Gap at charge neutrality of a Dirac cone in a centred rectangular superlattice with plane group c2mm

In the infinite plane, H = σ·p + U + mσz with p = −i∇ and

U = 0.6 C₁ + 0.3 C₂
m = 0.1
C₁ = cos x cos y
C₂ = cos 2y

The coordinates are the phases of the reciprocal basis vectors b₁ and b₂, the second anticlockwise of the first, and energies are in units of ħ|b₁| times the cone's velocity. Reciprocal vectors G = (h, j) have integer entries with h + j even, and |G|² = h² + 1.5j². Number the bands in order as …, −1, 1, …, continuing from the bare cones. Bound Δ = min E₁(k) − max E₋₁(k).

Bounds, including those on ‖W‖ and |k| below, are rounded outwards (lower ones down, upper ones up). Percentages and bounds on Δ come from the printed numbers.

Subdivision and term-by-term estimates bound the two entries of W = U + mσz: −0.36 ≤ 0.1 + 0.6 C₁ + 0.3 C₂ ≤ 1 and −0.56 ≤ −0.1 + 0.6 C₁ + 0.3 C₂ ≤ 0.8. So ‖W‖ ≤ 1.

H has no lowest level, so a truncated matrix A gives no bound by itself. In the window |E| < 1.1, and for |k| ≤ 1.021, an omitted wave keeps a margin d = |G| − 1.021 − 1 − 1.1. If every d is positive, the omitted block of H − E has an inverse between ±1/d, even while W is being switched on. So by the Schur complement, with N states kept, bands −1 and 1 lie between levels N/2 and N/2 + 1 of A − R and the same levels of A + R, where R = Σ W|p⟩⟨p|W/d over the omitted states. A bound counts only if it falls inside the window. Where a coarse search puts the edges:

states | least d | E₋₁ at Γ, in A | certified | E₁ at Γ, in A | certified
18 | (√10 − 1.021) − 2.1 ≈ 0.04 | −0.0871 | [−0.12, 0.16] | 0.0957 | [0.04, 0.20]
46 | (√22 − 1.021) − 2.1 ≈ 1.57 | −0.08669 | [−0.08682, −0.08655] | 0.09570 | [0.09559, 0.09581]
82 | (√36 − 1.021) − 2.1 ≈ 2.88 | −0.08665 | [−0.08666, −0.08665] | 0.09572 | [0.09571, 0.09572]

In A, E₋₁ is too low with 18 or 46 states, and E₁ is too low with 46 states. The lattice's symmetries, with the spin turned to match and time reversed for each reflection, leave 1/4 of the zone, a quadrilateral with corners Γ = (0, 0), (1, 0), (1, 1/6) and (0, 5/6).

k | bare cones | E₋₁ | E₁
Γ | 0, 0 | [−0.087, −0.086] | [0.095, 0.096]
(1/2, 1/2) | −0.79, 0.79 | [−0.734, −0.733] | [0.752, 0.753]
(1, 0) | −1.00, 1.00 | [−0.875, −0.874] | [0.901, 0.902]
(1, 1/6) | −1.02, 1.02 | [−0.849, −0.848] | [0.876, 0.877]

A is affine in k. On a triangle, the top Ritz value of A + R in the centre's states up to band −1 is convex, and so greatest at a corner. Six triangles give E₋₁ ≤ −0.007:

corners | top Ritz value there
Γ, (1/2, 1/12), (1/2, 1/2) | −0.012, −0.437, −0.709
Γ, (1/2, 1/2), (0, 5/12) | −0.013, −0.707, −0.450
Γ, (1, 0), (1/2, 1/12) | −0.007, −0.840, −0.476
(0, 5/12), (1/2, 1/2), (0, 5/6) | −0.477, −0.666, −0.803
(1/2, 1/12), (1, 0), (1, 1/6) | −0.474, −0.866, −0.838
(1/2, 1/12), (1, 1/6), (1/2, 1/2) | −0.465, −0.801, −0.666

For E₁, add to A − R a large multiple of the projector on the centre's states up to band −1. By its rank, the least eigenvalue is still at most the level that bounds E₁. That is concave, and so least at a corner. Six triangles give E₁ ≥ 0.015:

corners | least eigenvalue there
Γ, (1/2, 1/12), (1/2, 1/2) | 0.021, 0.446, 0.726
Γ, (1/2, 1/2), (0, 5/12) | 0.022, 0.724, 0.462
Γ, (1, 0), (1/2, 1/12) | 0.015, 0.863, 0.485
(0, 5/12), (1/2, 1/2), (0, 5/6) | 0.489, 0.682, 0.829
(1/2, 1/12), (1, 0), (1, 1/6) | 0.483, 0.892, 0.865
(1/2, 1/12), (1, 1/6), (1/2, 1/2) | 0.474, 0.827, 0.681

Conversely, E₋₁ ≥ −0.0866569 at Γ and E₁ ≤ 0.0957188 there too, so Δ ≤ 0.1823757. The slack is the distance to that, as a share of its size. Now bisect the worst cell repeatedly, each half keeping its parent's bound if that is better.

triangles | max E₋₁ ≤ | min E₁ ≥ | Δ ≥ | slack | time
6 + 6 | −0.007 | 0.015 | 0.022 | 88% | 0.1 s
24 + 24 | −0.071 | 0.080 | 0.151 | 17% | 0.7 s
100 + 100 | −0.0866524 | 0.0957152 | 0.1823676 | 0.0044% | 3.1 s

So 0.1823676 ≤ Δ ≤ 0.1823757. Discarding the cells whose bounds rule them out puts the maximum within 0.002 of Γ and the minimum within 0.002 of Γ, up to symmetry.